Closed-form bounds for a C₂₃H₁₇ radical with four hexagons in the Hubbard model

The molecule is C₂₃H₁₇, with the SMILES [CH](C=Cc1ccccc1)c1cccc2cc3ccccc3cc12. Its 23 carbons, numbered in that order, have one π orbital each, and the 26 bonds are 1–2–…–9, 10–11–…–23, 1–10, 4–9, 10–23, 14–23 and 16–21. The Hamiltonian is H = −t Σ hᵢⱼ + U Σ nᵢ↑nᵢ↓, where hᵢⱼ = Σσ (c†ᵢσ cⱼσ + h.c.) hops along a bond. Here t = 1 and U = 6, so energies are in units of t.

We bracket E₀, the lowest energy of this finite lattice model with 23 π electrons, from the bond graph and its spectrum. Working figures are rounded, while bounds come from interval arithmetic.

Bounds are rounded outwards (lower ones down, upper ones up), and working figures to the nearest. Gaps and percentages come from the printed bounds, and a percentage after “at least” is rounded down.

The graph is bipartite, with the 12 atoms 1, 3, 5, 7, 9, 11, 13, 15, 17, 19, 21 and 23 on one sublattice and 11 on the other, so by Lieb's theorem the ground state has spin 1/2. Its adjacency matrix A has one zero eigenvalue, and the others are ±x, where y = x² solves y¹¹ − 26y¹⁰ + 290y⁹ − … − 280 = 0. So x = 2.449104, 2.162620, 2.062823, 1.659490, 1.414214 (twice), 1.169424, 1 (twice), 0.858485 and 0.459643. Dropping the repulsion gives E₀ ≥ −2Σx ≥ −31.301.

At half filling the repulsion equals 3Σ(nᵢ − 1)². Shared equally among each atom's bonds, it leaves 26 dimers, whose lowest states are singlets at w/2 − √(w²/4 + 4), with w the mean of 6/degree over the two ends.

degrees | bonds | w | energy ≥
2 and 2 | 11 | 3 | −1.0000
2 and 3 | 12 | 5/2 | −1.1085
3 and 3 | 3 | 2 | −1.2361

These add up to −28.0103. Give each atom all of its repulsion and half of each hop. Its d neighbours act as one orbital with hopping √d/2, so that star's lowest energy is 1.5 − √(2.25 + d). With 17 of degree 2 and six of degree 3, E₀ ≥ −17×0.5616 − 6×0.7913 = −14.2950.

Langer and Mattis's bound splits H − 34.5 by spin, into two copies of Tσ + 1.5Σsᵢ(nᵢσ − ½), where Tσ is one spin's hopping and sᵢ = 2nᵢ,−σ − 1 = ±1 is conserved. With s the diagonal matrix of those signs, each is at least −½tr√(A² + 2.25 − 1.5(As + sA)). Changing sign on one sublattice reverses only the last term, so by concavity it can be dropped:
E₀ ≥ 34.5 − tr√(A² + 2.25) ≈ 34.5 − 2(2.8720 + 2.6319 + 2.5505 + 2.2369 + 2×2.0616 + 1.9020 + 2×1.8028 + 1.7283 + 1.5688) − 1.5 = −13.4384, and the certified bound is E₀ ≥ −13.439.

For upper bounds, let the two spins fill the negative levels of −A with opposite staggered potentials ±Δ. At Δ = 2.6, with ω = √(x² + Δ²), each eigenvalue ±x contributes −x²/ω to the hopping energy and Δ/ω to the total staggered moment.

x | eigenvalues | ω | x²/ω | Δ/ω
2.449104 | 2 | 3.57185 | 1.67927 | 0.72791
2.162620 | 2 | 3.38185 | 1.38295 | 0.76881
2.062823 | 2 | 3.31892 | 1.28212 | 0.78339
1.659490 | 2 | 3.08446 | 0.89283 | 0.84294
1.414214 | 4 | 2.95973 | 0.67574 | 0.87846
1.169424 | 2 | 2.85089 | 0.47969 | 0.91200
1.000000 | 4 | 2.78568 | 0.35898 | 0.93334
0.858485 | 2 | 2.73806 | 0.26917 | 0.94958
0.459643 | 2 | 2.64032 | 0.08002 | 0.98473
0.000000 | 1 | 2.60000 | 0.00000 | 1.00000

The hopping energy is −16.27098, and the moment per atom is m = 0.877649. Each atom's double occupancy is (1 − mᵢ²)/4, and uneven moments only lower the total, so this spin-density wave's repulsion is at most 34.5(1 − m²) ≈ 7.92576, and E₀ ≤ −8.345. A self-consistent unrestricted determinant reaches −8.360, with |n↑ − n↓| = 0.89 (1, 2, 3, 5, 6, 7, 8, 9, 11, 12, 13, 15, 17, 18, 19, 20, 22) and 0.84 (4, 10, 14, 16, 21, 23) on the atoms in brackets.

A product of singlets puts the six-electron ground state on the hexagons {4, 5, 6, 7, 8, 9}, {10, 11, 12, 13, 14, 23} and {16, 17, 18, 19, 20, 21} (at most −2.6485 each) and the two-electron one on 2–3 (3 − √13 = −0.6056), and leaves one electron on each of atoms 1, 15 and 22. The other seven bonds average to zero, so E₀ ≤ −8.551.

With the product of singlets, −13.439 ≤ E₀ ≤ −8.551, a gap of 57% of that state's binding energy from separate atoms. A matrix-product state of bond dimension 200 reaches −10.635, so at least 42% of that gap is on the upper side. Redoing the closed-form constructions at other U gives:

U | E₀ ≥ | ≤ spin-density wave | ≤ product of singlets | gap to the best of these
0.5 | −28.699 | −28.430 | −23.591 | 0.95%
1 | −26.385 | −25.567 | −21.364 | 3.2%
2 | −22.512 | −19.917 | −17.464 | 13%
4 | −17.016 | −12.001 | −11.834 | 42%
8 | −10.993 | −6.360 | −6.616 | 66%
16 | −6.170 | −3.231 | −3.427 | 80%